Slowest relaxation of a stirred mixture of 4 species

N particles react by
A + C ⇌ 2B, k = 3 forward, 2 back
A + D ⇌ B + C, k = 2 forward, 3 back
B + D ⇌ 2C, k = 4 forward, 9 back
at rates k·nn′/N, or k·n(n − 1)/N for like reactants. Bound the master equation's least nonzero decay rate Δ, over all compositions, as N → ∞.

All bounds are rounded outwards (lower ones down, upper ones up). The percentage width comes from the printed bounds.

Write dp/dt = −Hp/N. Detailed balance holds at A:B:C:D = 3:3:2:3, so H is similar to a sum of positive terms hᵢⱼ, one for each pair of particles. It conserves n(B) + 2n(C) + 3n(D). Two particles: H = [[3,−4], [−3,4]] on AC,BB; H = [[2,−3], [−2,3]] on AD,BC; H = [[4,−18], [−4,18]] on BD,CC; and H = 0 on any other pair. So a pair term has norm 22.

Upper bounds. The fractions obey a′ = −3ac − 2ad + 2b² + 3bc, b′ = 6ac + 2ad − 4b² − 3bc − 4bd + 9c², c′ = −3ac + 2ad + 2b² − 3bc + 8bd − 18c², d′ = −2ad + 3bc − 4bd + 9c². Near an equilibrium, linear observables are eigenfunctions up to an error of order 1/√N, so each nonzero eigenvalue x of the linearized dynamics is at least Δ. Among the species present, its matrix is minus the Jacobian. For absent species it is instead minus the rate matrix of one such particle in that background, which counts as lost when a reaction leaves two of them. A search for equilibria with low x gave these examples. By composition A:B:C:D,
1:0:0:0 has [[0,0,0,0], [0,0,0,0], [0,0,3,0], [0,0,0,2]], x²(x − 2)(x − 3) = 0, so Δ ≤ 2.
0:0:0:1 has [[2,0,0,0], [0,4,0,0], [0,0,0,0], [0,0,0,0]], x²(x − 2)(x − 4) = 0, so Δ ≤ 2.
216:36:4:1 has [[14,−156,540,432], [−26,304,−1260,−288], [10,−140,900,−720], [2,−8,−180,576]]/257, x²(66049x² − 461058x + 673400) = 0, so Δ ≤ 2.081.
3:3:2:3 has [[12,−18,0,6], [−18,42,−45,6], [0,−30,90,−30], [6,6,−45,18]]/11, x²(121x² − 1782x + 4860) = 0, so Δ ≤ (81 − 9√21)/11 ≤ 3.615.
3:6:8:24 has [[72,−48,−9,6], [−96,168,−144,18], [−24,−192,315,−54], [48,72,−162,30]]/41, x²(1681x² − 23985x + 61542) = 0, so Δ ≤ 3.355.

Lower bounds. H² sums products of pair terms that coincide (≥ 0), share one particle (T) or are disjoint (R ≥ 0). If T + tR ≥ κH for n particles and some fixed t, averaging over the n-subsets of N particles gives T + tR(n − 3)/(N − 3) ≥ κH(N − 2)/(n − 2). For large N the left side is at most H², so Δ ≥ κ/(n − 2). For n = 3, κ is the least generalized eigenvalue away from the zero mode. On the classes of connected states on which H acts:
AAC,ABB: H = [[6,−4], [−6,4]], T = [[18,−12], [−18,12]], κ = 3
AAD,ABC,BBB: H = [[4,−3,0], [−4,6,−12], [0,−3,12]], T = [[8,−15,36], [−20,48,−132], [12,−33,96]], κ² − 10κ + 7 = 0, κ = 5 − 3√2
ABD,ACC,BBC: H = [[6,−18,−6], [−4,24,−4], [−2,−6,10]], T = [[22,−108,6], [−24,234,−84], [2,−126,78]], (κ − 3)(6κ − 71) = 0, κ = 3
ACD,BBD,BCC: H = [[5,−4,−6], [−3,12,−18], [−2,−8,24]], T = [[18,8,−72], [6,96,−234], [−24,−104,306]], 2κ² − 31κ + 70 = 0, κ = (31 − √401)/4
ADD,BCD,CCC: H = [[4,−3,0], [−4,7,−54], [0,−4,54]], T = [[8,−18,162], [−24,174,−2106], [16,−156,1944]], κ² − 38κ + 60 = 0, κ = 19 − √301
BDD,CCD: H = [[8,−18], [−8,18]], T = [[32,−72], [−32,72]], κ = 4
So Δ ≥ 0.757.
For n = 4, t = 1, κ is the least generalized eigenvalue away from the zero mode. On the classes of connected states on which H acts:
AAAC,AABB: H = [[9,−4], [−9,4]], T + R = [[54,−24], [−54,24]], κ = 6
AAAD,AABC,ABBB: H = [[6,−3,0], [−6,9,−12], [0,−6,12]], T + R = [[24,−30,36], [−60,114,−168], [36,−84,132]], (κ − 2)(κ − 13) = 0, κ = 2
AABD,AACC,ABBC,BBBB: H = [[8,−18,−6,0], [−4,30,−4,0], [−4,−12,13,−24], [0,0,−3,24]], T + R = [[52,−216,−24,144], [−48,540,−120,96], [−16,−360,234,−720], [12,36,−90,480]], 7κ³ − 313κ² + 3988κ − 11964 = 0, κ = 4.328
AACD,ABBD,ABCC,BBBC: H = [[10,−4,−6,0], [−6,14,−18,−9], [−4,−8,30,−12], [0,−2,−6,21]], T + R = [[86,−20,−138,108], [−30,168,−306,−54], [−92,−136,672,−456], [36,−12,−228,402]], 47κ³ − 2105κ² + 27140κ − 102828 = 0, κ = 6.972
AADD,ABCD,ACCC,BBBD,BBCC: H = [[8,−3,0,0,0], [−8,12,−54,−12,−12], [0,−4,63,0,−4], [0,−3,0,24,−18], [0,−2,−9,−12,34]], T + R = [[48,−45,162,36,36], [−120,310,−2754,−204,−60], [32,−204,2970,96,−312], [24,−51,324,480,−612], [16,−10,−702,−408,948]], 57κ⁴ − 5276κ³ + 151261κ² − 1507368κ + 3844332 = 0, κ = 3.840
ABDD,ACCD,BBCD,BCCC: H = [[12,−18,−6,0], [−8,26,−4,−9], [−4,−6,18,−54], [0,−2,−8,63]], T + R = [[116,−252,−78,486], [−112,414,−28,−540], [−52,−42,570,−3132], [48,−120,−464,3186]], 16κ³ − 1191κ² + 20609κ − 91006 = 0, κ = 6.939
ACDD,BBDD,BCCD,CCCC: H = [[7,−4,−6,0], [−3,20,−18,0], [−4,−16,28,−108], [0,0,−4,108]], T + R = [[44,16,−108,648], [12,320,−450,1944], [−72,−400,1014,−12312], [16,64,−456,9720]], 8κ³ − 921κ² + 18190κ − 73608 = 0, κ = 5.511
ADDD,BCDD,CCCD: H = [[6,−3,0], [−6,11,−54], [0,−8,54]], T + R = [[24,−36,162], [−72,380,−2322], [48,−344,2160]], κ² − 44κ + 136 = 0, κ = 22 − 2√87
BDDD,CCDD: H = [[12,−18], [−12,18]], T + R = [[96,−144], [−96,144]], κ = 8
So Δ ≥ 1.

Lower bounds on Δ as n grows. Knabe's version uses only the n-particle gap ε and the pair term's norm, and the other columns are κ/(n − 2):
n | largest matrix | gap ε of H ≥ | Knabe (ε − 22)/(n − 2) | t = 0 | t = 1 | t = 100 | seconds
3 | 3 | 6 | none | 0.757 | 0.757 | 0.757 | 0.05
4 | 5 | 7.315 | none | 1 | 1 | 1 | 0.07
5 | 6 | 8.788 | none | 1.14 | 1.14 | 1.14 | 0.08
7 | 10 | 12 | none | 1.32 | 1.32 | 1.32 | 0.1
10 | 18 | 17.17 | none | 1.47 | 1.47 | 1.47 | 0.2
15 | 36 | 26.26 | 0.327 | 1.60 | 1.60 | 1.60 | 0.4
25 | 91 | 45.21 | 1.00 | 1.72 | 1.72 | 1.72 | 1

So 1.72 ≤ Δ ≤ 2, a width of 14% of the upper bound. A worst state (uncertified) at n = 25, t = 100 has mean composition 91:5:<1:4%, against 100:0:0:0% for the nearest tied best equilibrium above.